Ising model on the pyrochlore lattice, with J₁, J₃′, J₄ and J₅

The infinite pyrochlore lattice has sites (0,0,0), (1,1,0), (1,0,1), (0,1,1), repeated with periods (2,2,0), (2,0,2) and (0,2,2), with metric R² = x² + y² + z². Each site has a spin σ = ±1, and H = Σ J σᵢσⱼ, counting each pair once, with couplings labelled by symmetry class.

class | R² | example | pairs per site
1 | 2 | (0,0,0) to (1,1,0) | 3
3′ | 8 | (0,0,0) to (2,2,0), a site at its midpoint | 3
4 | 10 | (0,0,0) to (−3,1,0) | 6
5 | 14 | (0,0,0) to (3,2,1) | 12

Bound the ground-state energy per site, E₀, for (J₁, J₃′, J₄, J₅) = (−3, −1, −1, 1), (3, 1, −1, −1), (10, 4, −2, −1) and (5, 4, 3, 3).

With spatial averages C = ⟨σᵢσⱼ⟩, the energy per site is E = 3J₁C₁ + 3J₃′C₃′ + 6J₄C₄ + 12J₅C₅. An inequality that holds in every state of a small cluster can be averaged over all the cluster's symmetry images. That makes it a linear constraint on these moments in any configuration, periodic or not. Below, a, b, c, … are the values on a cluster's sites, in order, and brackets give the classes of their pairs. Each step adds a constraint that the last optimum violates, and minimizes E again. The steps were picked from a wider search, with the final certificate known.

For (−3, −1, −1, 1), E = −9C₁ − 3C₃′ − 6C₄ + 12C₅. Term by term, E ≥ −30 at the moments (C₁, C₃′, C₄, C₅) = (1, 1, 1, −1).
On the triangle a (3,−1,0), b (0,0,0), c (0,1,1) [bc in class 1; ab in 4; ac in 5], ⟨(a−b+c)²⟩ = 3 − 2C₁ − 2C₄ + 2C₅ ≥ 1, as the sum is odd, so L₁ = 1 − C₁ − C₄ + C₅ ≥ 0. It was −2 at the last optimum; now linear programming gives E ≥ −18 at (1, 1, −1, −1).
On the triangle a (−2,−2,0), b (0,0,0), c (1,0,1) [bc in 1; ab in 3′; ac in 5], (a−b+c)² ≥ 1 gives L₂ = 1 − C₁ − C₃′ + C₅ ≥ 0. It was −2; now E ≥ −12 at (1, −1, −1, −1).
On (3,1,−2), (0,0,0), (2,3,1) [all pairs in class 5], (a+b+c)² ≥ 1 gives L₃ = 1 + 3C₅ ≥ 0. It was −2; now E ≥ −10 at (1, −1/3, −1/3, −1/3).
The certificate is E + 10 = 6L₁ + 3L₂ + L₃, in which no term is negative. From above, a search of periodic cells suggests σ = −1 only where z ≡ 0, 1, 2 mod 6 (12-site cell). Per cell 8 of 36, 16 of 36, 32 of 72 and 96 of 144 pairs are antiparallel, and the moments are (5/9, 1/9, 1/9, −1/3), so E₀ = −10.
Relative to the ordering energy (a uniformly random configuration’s energy minus this one’s), 10, the gap went 200%, 80%, 20%, 0, and dropping one constraint reopens it to 80% (L₁), 40% (L₂) or 20% (L₃). The simpler choice of σ = −1 only where y ≡ 0, 1 mod 4 (8-site cell) has moments (1/3, −1/3, 1/3, −1/3), so the certificate's nonzero term is L₂ = 2/3, and it lies 3·(2/3) = 2 above the lower bound.

For (3, 1, −1, −1), E = 9C₁ + 3C₃′ − 6C₄ − 12C₅. With L₁ to L₃, E ≥ −30 at (−1, −1, 1, 1).
On (0,0,0), (1,1,0), (3,−2,1) [ab in 1; ac, bc in 5], (a+b−c)² ≥ 1 gives L₄ = 1 + C₁ − 2C₅ ≥ 0. It was −2; now E ≥ −18 at (−1, −1, 1, 0).
On (3,−1,0), (0,0,0), (2,2,0) [bc in 3′; ab, ac in 4], (b+c−a)² ≥ 1 gives L₅ = 1 + C₃′ − 2C₄ ≥ 0. It was −2; now E ≥ −12 at (−1, −1, 0, 0).
On (0,0,0), (1,1,0), (2,2,0) [ab, bc in 1; ac in 3′], (a+b+c)² ≥ 1 gives L₆ = 1 + 2C₁ + C₃′ ≥ 0. It was −2, but (−1, 1, 1, 0) still reaches −12.
On (0,0,0), (−3,1,0), (0,1,1) [ac in 1; ab, bc in 4], (a−b+c)² ≥ 1 gives L₇ = 1 + C₁ − 2C₄ ≥ 0. It was −2; now E ≥ −10 at (−1/3, −1/3, 1/3, 1/3).
On a (0,0,0), b (1,1,0), c (1,0,1), d (2,3,1), e (2,0,2) [ab, ac, bc, ce in 1; bd, be in a further class 2, with R² = 6; ae in 3′; cd, de in 4; ad in 5], ⟨(a+b+c−d+e)²⟩ = 5 + 8C₁ + 2C₃′ − 4C₄ − 2C₅ ≥ 1, so L₈ = 2 + 4C₁ + C₃′ − 2C₄ − C₅ ≥ 0. It was −2/3; now E ≥ −66/7 at (−1/7, −5/7, 1/7, 3/7).
On a (0,0,0), b (3,3,0), c (0,1,1), d (3,2,1), e (3,1,2), f (0,2,2), g (3,0,3), add these lines, whose means follow the arrows:
  4cf + 3(bd + eg) + 2(ac + de) → 14C₁
  3(be + dg) + 2af → 8C₃′
  −3(cd + ce + df + ef) → −12C₄
  −2(ad + ae) − 4(bc + bf + cg + fg) → −20C₅
  4bg − 2(ab + ag) → 0, in a further class 7′, with R² = 18
Over 2⁷ states the least sum is −10, so L₉ = 5 + 7C₁ + 4C₃′ − 6C₄ − 10C₅ ≥ 0. It was −4; now E ≥ −78/11 at (−5/11, 7/11, 3/11, 3/11).
On a (0,0,0), b (1,1,0), c (2,2,0), d (3,3,0), e (1,0,1), f (0,1,1), g (3,2,1), k (2,3,1), l (3,0,3), m (0,3,3), add:
  ab + ae + af + be + bf + cd + cg + ck + dg + dk + ef + gk → 12C₁
  −(ac + bd + el + fm + gl + km) → −6C₃′
  −(ag + ak + bl + bm + cl + cm + de + df + em + fl + gm + kl) → −12C₅
  2lm − 2ad → 0, in class 7′
Over 2¹⁰ states the least sum is −6, so L₁₀ = 1 + 2C₁ − C₃′ − 2C₅ ≥ 0. It was −12/11; now E ≥ −6 at (−3/7, −1/7, 0, 1/7).
The certificate is E + 6 = L₉ + L₁₀. Take σ = +1 everywhere. Per cell 0 of 12, 0 of 12, 0 of 24 and 0 of 48 pairs are antiparallel, and the moments are (1, 1, 1, 1), so E₀ = −6.
Relative to the ordering energy, 6, the gap went 400%, 200%, 100%, 100%, 67%, 57%, 18%, 0, and dropping one constraint reopens it to 57% (L₉) or 18% (L₁₀).

For (10, 4, −2, −1), E = 30C₁ + 12C₃′ − 12C₄ − 12C₅. With L₁ to L₁₀, E ≥ −114/7 at (−3/7, −1/7, 0, 1/7).
On a (2,1,−1), b (1,2,−1), c (0,0,0), d (1,1,0), e (2,2,0), f (3,3,0), g (1,0,1), k (0,1,1), l (3,2,1), m (2,3,1), o (2,0,2), p (3,1,2), r (0,2,2), s (1,3,2), add:
  4ab + 2(ad + ae + bd + be + de + gk + lm) + cd + cg + ck + dg + dk + ef + el + em + fl + fm → 28C₁
  2(ak + am + bg + bl) + ce + co + cr + df + fp + fs → 14C₃′
  −2(ao + ap + br + bs + gs + kp + lr + mo) → −16C₄
  −(cl + cm + cp + cs + fg + fk + fo + fr) − 2(ar + as + bo + bp) → −16C₅
  2(ag + al + bk + bm) + dl + dm + eg + ek − (do + dr + ep + es) − 2(gp + ks + lo + mr) → 0, in class 2
  2(or + ps) − (dp + ds + eo + er) → 0, in a further class 3, with R² = 8
Over 2¹⁴ states the least sum is −14, so L₁₁ = 7 + 14C₁ + 7C₃′ − 8C₄ − 8C₅ ≥ 0. It was −8/7; now E ≥ −15 at (−1/2, 0, 0, 0).
On (0,0,0), (1,1,0), (1,0,1) [all pairs in class 1], (a+b+c)² ≥ 1 gives L₁₂ = 1 + 3C₁ ≥ 0. It was −1/2; now E ≥ −14 at (−1/3, −1/3, 1/3, −1/3).
The certificate is E + 14 = (3/2)L₆ + (3/2)L₁₁ + 2L₁₂. Take σ = −1 only where 2x + y ≡ 0, 1 mod 4 (8-site cell). Per cell 16 of 24, 16 of 24, 32 of 48 and 32 of 96 pairs are antiparallel, and the moments are (−1/3, −1/3, −1/3, 1/3), so E₀ = −14.
Relative to the ordering energy, 14, the gap went 16%, 7.1%, 0, and dropping one constraint reopens it to 7.1% (L₆), 16% (L₁₁) or 7.1% (L₁₂). The simpler choice of σ = −1 only where y ≡ 1 mod 2 (4-site cell) has moments (−1/3, 1, −1/3, −1/3), so the certificate's nonzero terms are L₆ = 4/3 and L₁₁ = 44/3, and it lies (3/2)·(4/3) + (3/2)·(44/3) = 24 above the lower bound.

For (5, 4, 3, 3), E = 15C₁ + 12C₃′ + 18C₄ + 36C₅. With L₁ to L₁₂, E ≥ −42 at (0, −1, −1, −1/3).
On the sites of L₅, (a+b+c)² ≥ 1 gives L₁₃ = 1 + C₃′ + 2C₄ ≥ 0. It was −2; now E ≥ −27 at (−1/3, −1/3, −1/3, −1/3).
On a (2,0,−2), b (3,1,−2), c (0,2,−2), d (1,3,−2), e (3,0,−1), f (0,3,−1), g (0,0,0), k (1,1,0), l (3,3,0), m (1,0,1), o (0,1,1), p (3,2,1), r (2,3,1), add:
  12(gk + km + ko) + 6(gm + go + mo) + ab + be + cd + df + lp + lr → 60C₁
  4(bk + dk + kl) → 12C₃′
  3(am + co + eg + fg + mr + op) + ad + bc + bp + dr + el + fl → 24C₄
  6(bg + bm + dg + do + lm + lo) + 4(al + bf + br + cl + de + dp) + 3(af + ao + ap + ce + cm + cr + eo + er + fm + fp + gp + gr) → 96C₅
Over 2¹³ states the least sum is −48, so L₁₄ = 4 + 5C₁ + C₃′ + 2C₄ + 8C₅ ≥ 0. It was −4/3; now E ≥ −123/5 at (−1/15, −13/15, −1/15, −1/3).
On the sites of L₁₀, add:
  be + bf + cg + ck + ef + gk − (ab + ae + af + cd + dg + dk) → 0, in class 1
  ac + bd + el + fm + gl + km → 6C₃′
  ag + ak + bl + bm + cl + cm + de + df + em + fl + gm + kl → 12C₅
  2lm − 2ad → 0, in class 7′
Over 2¹⁰ states the least sum is −6, so L₁₅ = 1 + C₃′ + 2C₅ ≥ 0. It was −8/15; now E ≥ −23 at (−1/15, −1/3, −1/3, −1/3).
On a cluster of 14 sites, optimized weights (not listed), checked on all 2¹⁴ states, give L₁₆ = 114 + 97C₁ + 71C₃′ + 194C₄ + 164C₅ ≥ 0. It was −532/15; now E ≥ −1965/97 at (−46/291, −1/3, −61/582, −1/3).
The certificate is E + 1965/97 = (42/97)L₃ + (3/2)L₁₄ + (486/97)L₁₅ + (15/194)L₁₆. Take σ = −1 only at (1,−1,−2), (0,2,−2), (1,3,−2), (1,−2,−1), (0,0,0), (1,1,0), (1,5,0), (1,0,1), (3,2,1), (0,5,1), (0,−2,2), (3,1,2), (1,3,2), (1,−2,3), (1,2,3), (0,3,3), (1,0,5), (0,1,5), with periods (4,0,0), (2,6,0), (2,0,6) (36-site cell). Per cell 64 of 108, 72 of 108, 128 of 216 and 256 of 432 pairs are antiparallel, and the moments are (−5/27, −1/3, −5/27, −5/27), so −1965/97 ≤ E₀ ≤ −151/9. The gap, (42/97)·(4/9) + (3/2)·(8/9) + (486/97)·(8/27) + (15/194)·(164/27) = 3038/873, comes from L₃ = 4/9, L₁₄ = 8/9, L₁₅ = 8/27 and L₁₆ = 164/27. The search did not close it.
Relative to the ordering energy, 151/9, the gap went 150%, 61%, 47%, 37%, 21%, and dropping one constraint widens it to 23% (L₃), 27% (L₁₄), 35% (L₁₅) or 37% (L₁₆). The simpler choice of σ = −1 only at (1,2,−1), (0,0,0), (2,2,0), (−1,3,0), (1,0,1), (0,1,1), (−1,2,1), (−2,3,1), (−2,0,2), (−1,1,2), (0,2,2), (1,3,2), (−1,0,3), (2,1,3), (0,3,3), (1,1,4), with periods (0,4,0), (4,0,4), (4,0,−4) (32-site cell) has moments (0, −1/3, 0, −1/3), so the certificate's nonzero terms are L₁₄ = 1 and L₁₆ = 107/3, and it lies (3/2)·1 + (15/194)·(107/3) = 413/97 above the lower bound.

The searches whose results were kept took 4 s.